Testing whether energies add for a particle on the 3-sphere

(a) A particle on the unit 3-sphere has H = −∇² + V with V = 6 cos θ + 16 cos²θ (ħ²/2m = 1), where θ is the angle from a pole. E₀ is its lowest energy. The ground state has no node, so work among functions of θ alone. Here ∇²ψ = ψ″ + 2ψ′ cot θ, with weight sin²θ. With c = cos θ ∈ [−1, 1], V = 16c² + 6c. Let e₁ and e₂ be the corresponding energies with V replaced by V₁ = 6c and by V₂ = 16c². Prove or refute the claim E₀ ≥ e₁ + e₂.
(b) As in (a), with V = 10 cos θ + 16 cos²θ (which becomes 16c² + 10c) and V₁ = 10c.
(c) As in (a), with V = 16 cos θ + 16 cos²θ (which becomes 16c² + 16c) and V₁ = 16c.

Bounds are rounded outwards (lower ones down, upper ones up). Percentages and bounds on e₁ + e₂ come from the rounded numbers as printed.

(a) Adding the two Hamiltonians counts the kinetic energy twice, so the claim is not automatic. For real W(θ), integrating ‖ψ′ + Wψ‖² by parts gives H = A†A + U, with A = d/dθ + W and U = V + div W − W², where div W = W′ + 2W cot θ. As A†A ≥ 0, H ≥ inf U, and a number lies under U if the difference can be written with no negative term.

For V₁. Take ψ = 1 − 4c/3, so that ψ′ = (4/3) sin θ. Averaging over the normalized measure, ⟨cⁿ⁺²⟩/⟨cⁿ⟩ = (n + 1)/(n + 4) and odd moments vanish, so ⟨c²⟩ = 1/4. Then
  norm = ⟨16c²/9 − 8c/3 + 1⟩ = 4/9 + 1 = 13/9
  kinetic = ⟨−16c²/9 + 16/9⟩ = −4/9 + 16/9 = 4/3
  potential = ⟨32c³/3 − 16c² + 6c⟩ = −4
and e₁ ≤ (4/3 − 4)/(13/9) = −24/13 < −1.84.

For V₂. Take ψ = 1 − c², so that ψ′ = 2c sin θ. Averaging over the normalized measure, ⟨cⁿ⁺²⟩/⟨cⁿ⟩ = (n + 1)/(n + 4) and odd moments vanish, so ⟨c²⟩ = 1/4, ⟨c⁴⟩ = 1/8 and ⟨c⁶⟩ = 5/64. Then
  norm = ⟨c⁴ − 2c² + 1⟩ = 1/8 − 1/2 + 1 = 5/8
  kinetic = ⟨−4c⁴ + 4c²⟩ = −1/2 + 1 = 1/2
  potential = ⟨16c⁶ − 32c⁴ + 16c²⟩ = 5/4 − 4 + 4 = 5/4
and e₂ ≤ (1/2 + 5/4)/(5/8) = 14/5 = 2.8.

For V. With W = (bc + a) sin θ, U = b²c⁴ + 2abc³ + (a² − b² + 4b + 16)c² + (−2ab + 3a + 6)c − a² − b, and inf U is largest near a = −0.775 and b = −2.61. For W = (−5c/2 − 3/4) sin θ,
  div W = −10c² − 9c/4 + 5/2 and W² = −25c⁴/4 − 15c³/4 + 91c²/16 + 15c/4 + 9/16
  U = 25c⁴/4 + 15c³/4 + 5c²/16 + 31/16
  U − 15/8 = 25c⁴/4 + 15c³/4 + 5c²/16 + 1/16 = (25/4)(c² + 3c/10 − 1/20)² + (3/8)(c + 1/4)² + 3/128 ≥ 0
so E₀ ≥ 15/8 > 1.87.

So e₁ + e₂ ≤ 0.96 < 1.87 ≤ E₀, and the claim is true here. Numerically (uncertified) e₁ ≈ −2.141, e₂ ≈ 2.741 and E₀ ≈ 2.113, so the sum is off by 56% of the zero-point energy (2.68).

(b) For V₁. Take ψ = 1 − 3c + 2c², so that ψ′ = (3 − 4c) sin θ. Averaging over the normalized measure, ⟨cⁿ⁺²⟩/⟨cⁿ⟩ = (n + 1)/(n + 4) and odd moments vanish, so ⟨c²⟩ = 1/4 and ⟨c⁴⟩ = 1/8. Then
  norm = ⟨4c⁴ − 12c³ + 13c² − 6c + 1⟩ = 1/2 + 13/4 + 1 = 19/4
  kinetic = ⟨−16c⁴ + 24c³ + 7c² − 24c + 9⟩ = −2 + 7/4 + 9 = 35/4
  potential = ⟨40c⁵ − 120c⁴ + 130c³ − 60c² + 10c⟩ = −15 − 15 = −30
and e₁ ≤ (35/4 − 30)/(19/4) = −85/19 < −4.47.

For V₂. Take ψ = 1 − c², so that ψ′ = 2c sin θ. Averaging over the normalized measure, ⟨cⁿ⁺²⟩/⟨cⁿ⟩ = (n + 1)/(n + 4) and odd moments vanish, so ⟨c²⟩ = 1/4, ⟨c⁴⟩ = 1/8 and ⟨c⁶⟩ = 5/64. Then
  norm = ⟨c⁴ − 2c² + 1⟩ = 1/8 − 1/2 + 1 = 5/8
  kinetic = ⟨−4c⁴ + 4c²⟩ = −1/2 + 1 = 1/2
  potential = ⟨16c⁶ − 32c⁴ + 16c²⟩ = 5/4 − 4 + 4 = 5/4
and e₂ ≤ (1/2 + 5/4)/(5/8) = 14/5 = 2.8.

For V. With W = ac² sin θ, U = a²c⁶ − a²c⁴ + 5ac³ + 16c² + (10 − 2a)c, and inf U is largest near a = 2.16. For W = 2c² sin θ,
  div W = 10c³ − 4c and W² = 4c⁴ − 4c⁶
  U = 4c⁶ − 4c⁴ + 10c³ + 16c² + 6c
  U + 3/4 = 4c⁶ − 4c⁴ + 10c³ + 16c² + 6c + 3/4 = (c + 1/4)²[(c + 3/4)²[4(c − 1)² + 5/2] + (13c/2 + 427/64)] + (13c/128 + 107/1024) ≥ 0
so E₀ ≥ −3/4 = −0.75.

So e₁ + e₂ ≤ −1.67 < −0.75 ≤ E₀, and the claim is true here. Numerically (uncertified) e₁ ≈ −4.623, e₂ ≈ 2.741 and E₀ ≈ 1.025, so the sum is off by 112% of the zero-point energy (2.59).

(c) For V₁. Take ψ = 1 − 5c + 5c², so that ψ′ = (5 − 10c) sin θ. Averaging over the normalized measure, ⟨cⁿ⁺²⟩/⟨cⁿ⟩ = (n + 1)/(n + 4) and odd moments vanish, so ⟨c²⟩ = 1/4 and ⟨c⁴⟩ = 1/8. Then
  norm = ⟨25c⁴ − 50c³ + 35c² − 10c + 1⟩ = 25/8 + 35/4 + 1 = 103/8
  kinetic = ⟨−100c⁴ + 100c³ + 75c² − 100c + 25⟩ = −25/2 + 75/4 + 25 = 125/4
  potential = ⟨400c⁵ − 800c⁴ + 560c³ − 160c² + 16c⟩ = −100 − 40 = −140
and e₁ ≤ (125/4 − 140)/(103/8) = −870/103 < −8.44.

For V₂. Take ψ = 1 − c², so that ψ′ = 2c sin θ. Averaging over the normalized measure, ⟨cⁿ⁺²⟩/⟨cⁿ⟩ = (n + 1)/(n + 4) and odd moments vanish, so ⟨c²⟩ = 1/4, ⟨c⁴⟩ = 1/8 and ⟨c⁶⟩ = 5/64. Then
  norm = ⟨c⁴ − 2c² + 1⟩ = 1/8 − 1/2 + 1 = 5/8
  kinetic = ⟨−4c⁴ + 4c²⟩ = −1/2 + 1 = 1/2
  potential = ⟨16c⁶ − 32c⁴ + 16c²⟩ = 5/4 − 4 + 4 = 5/4
and e₂ ≤ (1/2 + 5/4)/(5/8) = 14/5 = 2.8.

For V. With W = a sin θ, U = (a² + 16)c² + (3a + 16)c − a², and inf U is largest near a = −0.751. For W = −sin θ,
  div W = −3c and W² = 1 − c²
  U = 17c² + 13c − 1
  U + 7/2 = 17c² + 13c + 5/2 = 17(c + 13/34)² + 1/68 ≥ 0
so E₀ ≥ −7/2 = −3.5.

So e₁ + e₂ ≤ −5.64 < −3.50 ≤ E₀, and the claim is true here. Numerically (uncertified) e₁ ≈ −8.841, e₂ ≈ 2.741 and E₀ ≈ −1.473, so the sum is off by 183% of the zero-point energy (2.53).